Three proposed lower bounds for masses 3, 1 and 4 and charges −1, −1 and 3/2

In the 3D continuum (ħ = 1), three particles with masses 3, 1 and 4 and charges −1, −1 and 3/2 have
H = p₁²/6 + p₂²/2 + p₃²/8 + 1/r₁₂ − 3/(2r₁₃) − 3/(2r₂₃).
E is the bottom of the spectrum at zero total momentum.
Test these claims.
(a) Particle 1 has at least −27/14, and screens particle 2's attraction from 3/2 to 1/2, so E ≥ −27/14 − 0.8·(1/2)²/2.
(b) With reduced masses the bare state is exp(−18r₁₃/7 − 1.2r₂₃), where ⟨r₁₂⟩ ≤ 1.407. Bazley's projection gives E ≥ −99/35 + min(1/1.407, 0.675).
(c) p₃² = (p₁ + p₂)² ≤ 2p₁² + 2p₂² decouples the particles, with masses 1.2 and 2/3. Dropping the repulsion, E ≥ −1.2·(3/2)²/2 − (2/3)·(3/2)²/2.

Final and intermediate bounds are rounded outwards (lower ones down, upper ones up) unless marked otherwise, with their coefficients rounded in the safe direction and the masses around a fixed centre up. The gap comes from the printed bounds.

1. A trial state. Any state's mean energy bounds E from above. Put r₁₂ = x + y, r₁₃ = x + z, r₂₃ = y + z, with volume r₁₂r₁₃r₂₃ dx dy dz. For the weight exp(−αx − βy − γz), let Π = αβγ. In units of 1/Π³, the overlap (the integral of 1) is 2(α + β + γ)(αβ + αγ + βγ) − 4Π, and the integral of 1/r₁₂ is 2α²β² + (α + β + γ)Π. By parts, ψ = e^(−F) has ⟨p²⟩ = ⟨∇²F⟩/2. Take ψ = exp(−5r₁₃/2 − r₂₃/2).
ψ² has (α, β, γ) = (5, 1, 6), Π = 30 and overlap 2·12·41 − 4·30 = 864. 1/r₁₂ gives 2·5² + 360 = 410, 1/r₁₃ gives 2·30² + 360 = 2160 and 1/r₂₃ gives 2·6² + 360 = 432.
Then p₁² gives (5/2)·2160 = 5400, p₂² gives (1/2)·432 = 216 and p₃² gives (5/2)·2160 + (1/2)·432 = 5616. The kinetic energy is (1/6)·5400 + (1/2)·216 + (1/8)·5616 = 1710 and the net attraction is −410 + (3/2)·2160 + (3/2)·432 = 3478.
Multiplying the exponents by λ gives ⟨H⟩ ≤ 1.9792λ² − 4.0254λ. At λ ≈ 1.017, E ≤ −4.0254²/(4·1.9792) ≤ −2.046.

2. A bound that holds. Since p₃² = (p₁ + p₂)² = 0.52p₁² − 13p₂²/12 + (25/12)(0.48p₁ + p₂)², the kinetic energy is at least that of masses 2.16 and 1.38 around a fixed centre. Without 1/r₁₂ the ground state is exp(−3.24r₁₃ − 2.07r₂₃), at −2.43 − 1.5525 = −3.9825, and the next level is 1.164375 higher. The bare ground state has ⟨r₁₂⟩ = 3/6.48 + 3/4.14 − (3·3.24² + 7·3.24·2.07 + 3·2.07²)/(2·5.31³) ≤ 0.8828, so by Cauchy–Schwarz 1/r₁₂ is at least 1/0.8828 times its projector. That lifts this one state and leaves the next level where it is.
E ≥ −3.9825 + min(1/0.8828, 1.164375) ≥ −2.850.

3. The claims.
(a) comes to −2.029 (rounded down), and is false: the trial state lies at least 0.017 below it. By Newton's theorem 1/r₂₃ is the most that a spherical cloud can repel, so this is an upper bound.
(b) comes to about −2.154, which the bounds here don't decide. The argument fails. That state isn't an eigenfunction without repulsion. The term (1/4)p₁·p₂ takes both signs, and a correlated state can make it negative.
(c) comes to −2.1, which the bounds here don't decide. The argument fails. That raises the kinetic energy, where a lower bound has to lower it.

Result: −2.850 ≤ E ≤ −2.046. The gap is 39.3% of the trial state's total binding, 2.046.